A sum of squares for a Heisenberg magnet on two tetrahedra that share a corner

Site i has spin sᵢ and spin vector Sᵢ (ħ = 1). Enclose the lowest eigenvalue E₀ of
  (a) H = S₁·S₂ + S₁·S₃ + S₁·S₄ + S₂·S₃ + S₂·S₄ + S₃·S₄ + S₄·S₅ + S₄·S₆ + S₄·S₇ + S₅·S₆ + S₅·S₇ + S₆·S₇, with all spins 1/2
  (b) H = 3S₁·S₂ + 3S₁·S₃ + S₁·S₄ + 3S₂·S₃ + S₂·S₄ + S₃·S₄ + S₄·S₅ + S₄·S₆ + S₄·S₇ + 3S₅·S₆ + 3S₅·S₇ + 3S₆·S₇, with all spins 1/2

Bounds are rounded outwards (lower ones down, upper ones up). Percentages come from the rounded numbers as printed.

(a) The aim is to write the energy as a constant plus squares A†A, whose means cannot be negative. Write [i j] for 4Sᵢ·Sⱼ. For spins ½, [i j]² = 3 − 2[i j] and [i j][j k] + [j k][i j] = 2[i k]. H is unchanged by the site permutations (1 5 2 6 3 7) and (1 2). Average the ground state over the group that these generate, and write ≃ between operators that then have equal means. Let K = 4H ≃ 6[1 2] + 6[1 4], and take
  A₁ = 8 + 3[1 2] + 3[1 3] − [1 7] + 3[2 3] − [2 7] − [3 7] − [5 6] + [5 7]
    A₁² = 160 + 50[1 2] + 50[1 3] − 30[1 7] + 50[2 3] − 30[2 7] − 30[3 7] − 18[5 6] + 14[5 7] − 6[1 2][3 7] − 6[1 2][5 6] + 6[1 2][5 7] − 6[1 3][2 7] − 6[1 3][5 6] + 6[1 3][5 7] − 6[1 7][2 3] + 2[1 7][5 6] − 2[1 5] − 6[2 3][5 6] + 6[2 3][5 7] + 2[2 7][5 6] − 2[2 5] + 2[3 7][5 6] − 2[3 5] − 2[6 7] ≃ 160 + 144[1 2] − 96[1 5] − 12[1 2][3 5]
  A₂ = [1 2] + [3 5] + [3 7]
    A₂² = 9 − 2[1 2] + 2[1 2][3 5] + 2[1 2][3 7] − 2[3 5] + 2[5 7] − 2[3 7] ≃ 9 + 4[1 2][3 5] − 4[1 5]
  A₃ = 4 + [1 4] + [2 4] + [3 4] + [4 5] + [4 6] + [4 7]
    A₃² = 34 + 6[1 4] + 6[2 4] + 6[3 4] + 6[4 5] + 6[4 6] + 6[4 7] + 2[1 2] + 2[1 3] + 2[1 5] + 2[1 6] + 2[1 7] + 2[2 3] + 2[2 5] + 2[2 6] + 2[2 7] + 2[3 5] + 2[3 6] + 2[3 7] + 2[5 6] + 2[5 7] + 2[6 7] ≃ 34 + 36[1 4] + 12[1 2] + 18[1 5]
Let W = A₁² + 3A₂² + 6A₃², and compare it with the energy term by term:
operator | coefficient in W | in 36K
[1 2] | 144 + 6·12 = 216 | 216
[1 4] | 6·36 = 216 | 216
[1 5] | −96 + 3·(−4) + 6·18 = 0 | 0
[1 2][3 5] | −12 + 3·4 = 0 | 0
1 | 160 + 3·9 + 6·34 = 391 | 0
So 36K ≃ W − 391. As ⟨W⟩ ≥ 0, 4E₀ ≥ −391/36 ≥ −10.8612.

For an upper bound, take the state with
  S₃ + S₅ (spin 1) and S₄ coupled to spin 1/2 up, with scalar product −1 and ⟨S₃ᶻ⟩ = ⟨S₅ᶻ⟩ = 1/3, ⟨S₄ᶻ⟩ = −1/6
  the singlets S₁·S₂ = S₆·S₇ = −3/4
In a group of sites at its largest spin p, Sᵢ acts as sᵢ/p times the group's spin, and an inner bond gives sᵢsⱼ. The moments follow from a rule: if spins p and q are coupled to total spin S with Sᶻ = S, the first has the mean z component [S(S+1) + p(p+1) − q(q+1)]/(2S + 2). A bond between separate factors of the state gives ⟨Sᵢᶻ⟩⟨Sⱼᶻ⟩. This gives ⟨H⟩ = −3/4 − 1/2 − 1/2 − 3/4 = −5/2 = −2.5.

Hence −2.7153 ≤ E₀ ≤ −2.5, a gap of 8.6% of the trial energy's depth below the spectrum's mean (at 0). Numerically (uncertified) E₀ ≈ −2.5000, so the lower bound has all of the slack.

(b) Average as before. Let K = 4H ≃ 18[1 2] + 6[1 4], and take
  A₁ = 3 + [1 3] + [2 3] − [3 5] − [3 6] − [3 7]
    A₁² = 24 + 4[1 3] + 4[2 3] − 8[3 5] − 8[3 6] − 8[3 7] + 2[1 2] − 2[1 5] − 2[1 6] − 2[1 7] − 2[2 5] − 2[2 6] − 2[2 7] + 2[5 6] + 2[5 7] + 2[6 7] ≃ 24 + 16[1 2] − 36[1 5]
  A₂ = 7 + 2[1 4] + 2[2 4] + 2[3 4] + 2[4 5] + 2[4 6] + 2[4 7]
    A₂² = 121 + 20[1 4] + 20[2 4] + 20[3 4] + 20[4 5] + 20[4 6] + 20[4 7] + 8[1 2] + 8[1 3] + 8[1 5] + 8[1 6] + 8[1 7] + 8[2 3] + 8[2 5] + 8[2 6] + 8[2 7] + 8[3 5] + 8[3 6] + 8[3 7] + 8[5 6] + 8[5 7] + 8[6 7] ≃ 121 + 120[1 4] + 48[1 2] + 72[1 5]
  A₃ = 3 + [5 6] + [5 7] + [6 7]
    A₃² = 18 + 6[5 6] + 6[5 7] + 6[6 7] ≃ 18 + 18[1 2]
Let W = 4A₁² + 2A₂² + 31A₃²:
operator | in W | in 40K
[1 2] | 4·16 + 2·48 + 31·18 = 718 | 720
[1 4] | 2·120 = 240 | 240
[1 5] | 4·(−36) + 2·72 = 0 | 0
1 | 4·24 + 2·121 + 31·18 = 896 | 0
So 40K ≃ W − 896 + 2[1 2]. As ⟨W⟩ ≥ 0 and each bracket is −3 or 1, 4E₀ ≥ (−896 − 6)/40 = −22.55.

For an upper bound, take the state with
  S₃ + S₅ (spin 1) and S₄ coupled to spin 1/2 up, with scalar product −1 and ⟨S₃ᶻ⟩ = ⟨S₅ᶻ⟩ = 1/3, ⟨S₄ᶻ⟩ = −1/6
  the singlets S₁·S₂ = S₆·S₇ = −3/4
This gives ⟨H⟩ = 3·(−3/4) − 1/2 − 1/2 + 3·(−3/4) = −11/2 = −5.5.

Hence −5.6375 ≤ E₀ ≤ −5.5, a gap of 2.5% of the trial energy's depth below the spectrum's mean (at 0). Numerically E₀ ≈ −5.5000, so the lower bound has all of the slack.